Temple–Kato bounds from the top down for a quadratic-plus-quartic potential in four dimensions

(a) A particle in four dimensions has H = −∇² + V with V = 2r⁴ + r²/2 (ħ²/2m = 1). E₀ < E₁ < … are its levels among radial states. Starting from a crude lower bound on E₂, enclose E₁ and then E₀.
(b) E₀ < E₁ < … are its levels with angular momentum ℓ = 1. The rest is as in (a).

Bounds are rounded outwards (lower ones down, upper ones up), and energy variances are rounded up. Gaps and percentages come from the rounded numbers as printed.

(a) Here ∇²ψ = ψ″ + 3ψ′/r, with weight r³.

The harmonic potential V₀ = 9r² has levels eₙ = 3(4n + 4). Since
  V − V₀ + 73/8 = 2r⁴ − 17r²/2 + 73/8 = 2(r² − 17/8)² + 3/32 ≥ 0
min–max gives E₂ ≥ 36 − 73/8 = 215/8.

Write η for a state's mean energy and σ² for its variance. For χ = (r² − 3/4)φ with φ = e^(−3r²/2), (H − 18)χ = (2r⁶ − 10r⁴ + 99r²/8 − 7/2)φ. Averaging over the normalized φ², ⟨rⁿ⁺²⟩/⟨rⁿ⟩ = (n + 4)/6, so ⟨r²⟩ = 2/3, ⟨r⁴⟩ = 2/3, ⟨r⁶⟩ = 8/9, ⟨r⁸⟩ = 40/27, ⟨r¹⁰⟩ = 80/27 and ⟨r¹²⟩ = 560/81. Then
  ‖χ‖² = ⟨r⁴ − 3r²/2 + 9/16⟩ = 2/3 − 1 + 9/16 = 11/48
  (χ, (H − 18)χ) = ⟨2r⁸ − 23r⁶/2 + 159r⁴/8 − 409r²/32 + 21/8⟩ = 80/27 − 92/9 + 53/4 − 409/48 + 21/8 = 41/432
  ‖(H − 18)χ‖² = ⟨4r¹² − 40r¹⁰ + 299r⁸/2 − 523r⁶/2 + 14281r⁴/64 − 693r²/8 + 49/4⟩ = 2240/81 − 3200/27 + 5980/27 − 2092/9 + 14281/96 − 231/4 + 49/4 = 3715/2592
so η₁ = 18 + (41/432)/(11/48) = 1823/99 and σ₁² = (3715/2592)/(11/48) − (41/99)² < 6.09. As (H − E₁)(H − 215/8) ≥ 0, E₁ ≥ 1823/99 − 6.09/(215/8 − 1823/99) > 17.6943.

Now E₁ ≥ 35/2 serves in Temple's inequality for the lowest level. For ψ = (1 + r²)φ with φ = e^(−5r²/3), (H − 7)ψ = (2r⁶ − 155r⁴/18 + 163r²/18 − 5/3)φ. Averaging over the normalized φ², ⟨rⁿ⁺²⟩/⟨rⁿ⟩ = 3(n + 4)/20, so ⟨r²⟩ = 3/5, ⟨r⁴⟩ = 27/50, ⟨r⁶⟩ = 81/125, ⟨r⁸⟩ = 243/250, ⟨r¹⁰⟩ = 2187/1250 and ⟨r¹²⟩ = 45927/12500. Then
  ‖ψ‖² = ⟨r⁴ + 2r² + 1⟩ = 27/50 + 6/5 + 1 = 137/50
  (ψ, (H − 7)ψ) = ⟨2r⁸ − 119r⁶/18 + 4r⁴/9 + 133r²/18 − 5/3⟩ = 243/125 − 1071/250 + 6/25 + 133/30 − 5/3 = 2/3
  ‖(H − 7)ψ‖² = ⟨4r¹² − 310r¹⁰/9 + 35761r⁸/324 − 26345r⁶/162 + 35869r⁴/324 − 815r²/27 + 25/9⟩ = 45927/3125 − 7533/125 + 107283/1000 − 5269/50 + 35869/600 − 163/9 + 25/9 = 29399/37500
so η = 7 + (2/3)/(137/50) = 2977/411 and σ² = (29399/37500)/(137/50) − (100/411)² < 0.227. Thus E₀ ≥ 2977/411 − 0.227/(35/2 − 2977/411) > 7.2211.

Since E₀ ≤ 2977/411, also (H − 2977/411)(H − E₁) ≥ 0, and χ gives Kato's E₁ ≤ 1823/99 + 6.09/(1823/99 − 2977/411) < 18.9594.

So 7.2211 ≤ E₀ ≤ 7.2434, a gap of 0.31% of the zero-point energy. Numerically (uncertified) E₀ ≈ 7.23572. On the same scale the lower bound misses it by 0.20%, and the upper by 0.11%. The interval 17.6943 ≤ E₁ ≤ 18.9594, around the numerical 18.07730, is 12% of the numerical spacing.

(b) Writing ψ = rYf(r), with Y a spherical harmonic, makes f a radial function in 6 dimensions, with ∇²f = f″ + 5f′/r and weight r⁵.

The harmonic potential V₀ = 9r² has levels eₙ = 3(4n + 6). Since
  V − V₀ + 73/8 = 2r⁴ − 17r²/2 + 73/8 = 2(r² − 17/8)² + 3/32 ≥ 0
min–max gives E₂ ≥ 42 − 73/8 = 263/8.

For χ = (r² − 1)φ with φ = e^(−3r²/2), (H − 24)χ = (2r⁶ − 21r⁴/2 + 29r²/2 − 6)φ. Averaging over the normalized φ², ⟨rⁿ⁺²⟩/⟨rⁿ⟩ = (n + 6)/6, so ⟨r²⟩ = 1, ⟨r⁴⟩ = 4/3, ⟨r⁶⟩ = 20/9, ⟨r⁸⟩ = 40/9, ⟨r¹⁰⟩ = 280/27 and ⟨r¹²⟩ = 2240/81. Then
  ‖χ‖² = ⟨r⁴ − 2r² + 1⟩ = 4/3 − 2 + 1 = 1/3
  (χ, (H − 24)χ) = ⟨2r⁸ − 25r⁶/2 + 25r⁴ − 41r²/2 + 6⟩ = 80/9 − 250/9 + 100/3 − 41/2 + 6 = −1/18
  ‖(H − 24)χ‖² = ⟨4r¹² − 42r¹⁰ + 673r⁸/4 − 657r⁶/2 + 1345r⁴/4 − 174r² + 36⟩ = 8960/81 − 3920/9 + 6730/9 − 730 + 1345/3 − 174 + 36 = 257/81
so η₁ = 24 + (−1/18)/(1/3) = 143/6 and σ₁² = (257/81)/(1/3) − (1/6)² = 1025/108. As (H − E₁)(H − 263/8) ≥ 0, E₁ ≥ 143/6 − (1025/108)/(263/8 − 143/6) = 88993/3906 > 22.783.

Now E₁ ≥ 45/2 serves in Temple's inequality for the lowest level. For f = (1 + 2r²/3)φ with φ = e^(−5r²/3), (H − 12)f = (4r⁶/3 − 137r⁴/27 + 65r²/18)φ. Averaging over the normalized φ², ⟨rⁿ⁺²⟩/⟨rⁿ⟩ = 3(n + 6)/20, so ⟨r²⟩ = 9/10, ⟨r⁴⟩ = 27/25, ⟨r⁶⟩ = 81/50, ⟨r⁸⟩ = 729/250, ⟨r¹⁰⟩ = 15309/2500 and ⟨r¹²⟩ = 45927/3125. Then
  ‖f‖² = ⟨4r⁴/9 + 4r²/3 + 1⟩ = 12/25 + 6/5 + 1 = 67/25
  (f, (H − 12)f) = ⟨8r⁸/9 − 166r⁶/81 − 8r⁴/3 + 65r²/18⟩ = 324/125 − 83/25 − 72/25 + 13/4 = −179/500
  ‖(H − 12)f‖² = ⟨16r¹²/9 − 1096r¹⁰/81 + 25789r⁸/729 − 8905r⁶/243 + 4225r⁴/324⟩ = 81648/3125 − 51786/625 + 25789/250 − 1781/30 + 169/12 = 42841/37500
so η = 12 + (−179/500)/(67/25) = 15901/1340 and σ² = (42841/37500)/(67/25) − (179/1340)² < 0.409. Thus E₀ ≥ 15901/1340 − 0.409/(45/2 − 15901/1340) > 11.827.

Since E₀ ≤ 15901/1340, also (H − 15901/1340)(H − E₁) ≥ 0, and χ gives Kato's E₁ ≤ 143/6 + (1025/108)/(143/6 − 15901/1340) < 24.627.

So 11.827 ≤ E₀ ≤ 11.867, a gap of 0.34% of the height above the bottom of the well. Numerically (uncertified) E₀ ≈ 11.8462. On the same scale the lower bound misses it by 0.16%, and the upper by 0.18%. The interval 22.783 ≤ E₁ ≤ 24.627, around the numerical 23.8709, is 15% of the numerical spacing. Note that η₁ ≈ 23.8333 lies below E₁, so it is no upper bound.